9 repelling beads joined by 8 springs into a tree

Classical beads a to i move in a plane. Each of the springs ab, bc, cd, de, dh, di, ef, eg has the energy r²/2, and each of the 36 pairs of beads adds 1/r, r being their distance. Springs can cross. Enclose the lowest energy E₀.

Bounds are rounded outwards (lower ones down, upper ones up), the best c down, and energies in other dimensions up. Unless stated otherwise, gaps come from the printed bounds.

For any w > 0, 1/r ≥ m(w) − wr²/2 with m = (3/2)w^(1/3), and equality at w = 1/r³. Giving each pair a weight w leaves Σ m(w) plus a quadratic form in the positions, with the matrix Ω = L − L(w), where L is the springs' graph Laplacian and L(w) that of the weights. So Ω ⪰ 0 proves E₀ ≥ Σ m(w).

Equal weights. The degrees are 1, 2, 2, 4, 3, 1, 1, 1, 1, and det(λ − L) = λ(λ − 1)²(λ − 3)(λ⁵ − 11λ⁴ + 39λ³ − 51λ² + 23λ − 3). Its lowest nonzero root, 0.2232, must cover the eigenvalue 9w of L(w), so w = 0.0248 and E₀ ≥ 15.74.

Paths. There are 8, 11, 10, 5, 2 pairs at graph distances D = 1, 2, 3, 4, 5. Try w = c/D³. By Cauchy–Schwarz a pair's r² is at most D times the sum of r² along a shortest path, so it loads each spring there by c/D², shared equally among such paths. The loads, divided by c, are
de: 1 + 5/4 + 7/9 + 3/16 + 2/25 = 3.2953
cd: 1 + 4/4 + 6/9 + 5/16 + 2/25 = 3.0592
bc: 1 + 2/4 + 4/9 + 5/16 + 2/25 = 2.3369
dh di: 1 + 3/4 + 3/9 + 1/16 = 2.1458
ef eg: 1 + 2/4 + 3/9 + 1/16 + 1/25 = 1.9358
ab: 1 + 1/4 + 1/9 + 3/16 + 2/25 = 1.6286
Loads up to 1 keep Ω ⪰ 0, so c ≈ 0.3035. The unrounded c gives m ≈ 1.0080, 0.5040, 0.3360, 0.2520, 0.2016 and E₀ ≥ 18.63. Testing Ω directly allows c = 0.4125, for 20.63.

Free weights. E is convex in the Gram matrix of the beads, so its minimum in 8 dimensions is easy to find, and its unrounded distances give the best w, here rounded down.
pairs | D | r | w | m | r in 2D
ab | 1 | 1.152 | 0.654 | 1.3020 | 1.15
bc | 1 | 1.347 | 0.409 | 1.1134 | 1.35
cd | 1 | 1.581 | 0.252 | 0.9475 | 1.62
de | 1 | 1.672 | 0.213 | 0.8958 | 1.72
dh di | 1 | 1.274 | 0.483 | 1.1769 | 1.23
ef eg | 1 | 1.245 | 0.518 | 1.2047 | 1.25
ac | 2 | 2.499 | 0.0641 | 0.6003 | 2.50
bd | 2 | 2.928 | 0.0398 | 0.5121 | 2.97
ce | 2 | 2.981 | 0.0377 | 0.5030 | 3.34
ch ci | 2 | 2.239 | 0.089 | 0.6697 | 1.98
df dg | 2 | 2.688 | 0.0515 | 0.5581 | 2.75
eh ei | 2 | 2.373 | 0.0748 | 0.6320 | 2.17
fg | 2 | 1.798 | 0.171 | 0.8326 | 1.75
hi | 2 | 1.976 | 0.129 | 0.7579 | 2.46
ad | 3 | 4.079 | 0.0147 | 0.3674 | 4.12
be | 3 | 4.260 | 0.0129 | 0.3518 | 4.69
bh bi | 3 | 3.429 | 0.0247 | 0.4368 | 3.15
cf cg | 3 | 3.899 | 0.0168 | 0.3842 | 4.32
fh fi gh gi | 3 | 3.264 | 0.0287 | 0.4593 | 2.70–3.41
ae | 4 | 5.382 | 0.00641 | 0.2786 | 5.84
ah ai | 4 | 4.515 | 0.0108 | 0.3316 | 4.24
bf bg | 4 | 5.113 | 0.00748 | 0.2934 | 5.65
af ag | 5 | 6.197 | 0.0042 | 0.2420 | 6.79
Ω has the diagonal 0.231, 0.82, 1.026, 2.412, 1.544, 0.174, 0.174, 0.131, 0.131, and exact elimination finds only the positive pivots 0.231, 0.301, 0.195, 0.224, 0.174, 0.002, 0.0007, 0.001. So E₀ ≥ 22.15. Weights of 14 digits (<0.01 s) give 22.17, and with the best of 150 descents in 2D,
22.17 ≤ E₀ ≤ 22.32.

Relative to the upper bound, the gap is 29% with equal weights, 17% with paths, 7.6% with the best c and 0.67% with free weights. The relaxed optimum spans 4 dimensions (numerically), with Σx² = 36.8, 5.33, 1.95, 1.62 along its principal axes. The trial has Σx² = 44.6, 4.55. Of the gap, from unrounded values, 0.3% is the quadratic form Ω, and the tangents lose 99.7%, led by the rows of hi (26.9%), fh (22.1%) and ch (13.4%). The best energies found in 1D (24.54) and in 3D (22.19) obey the same bound.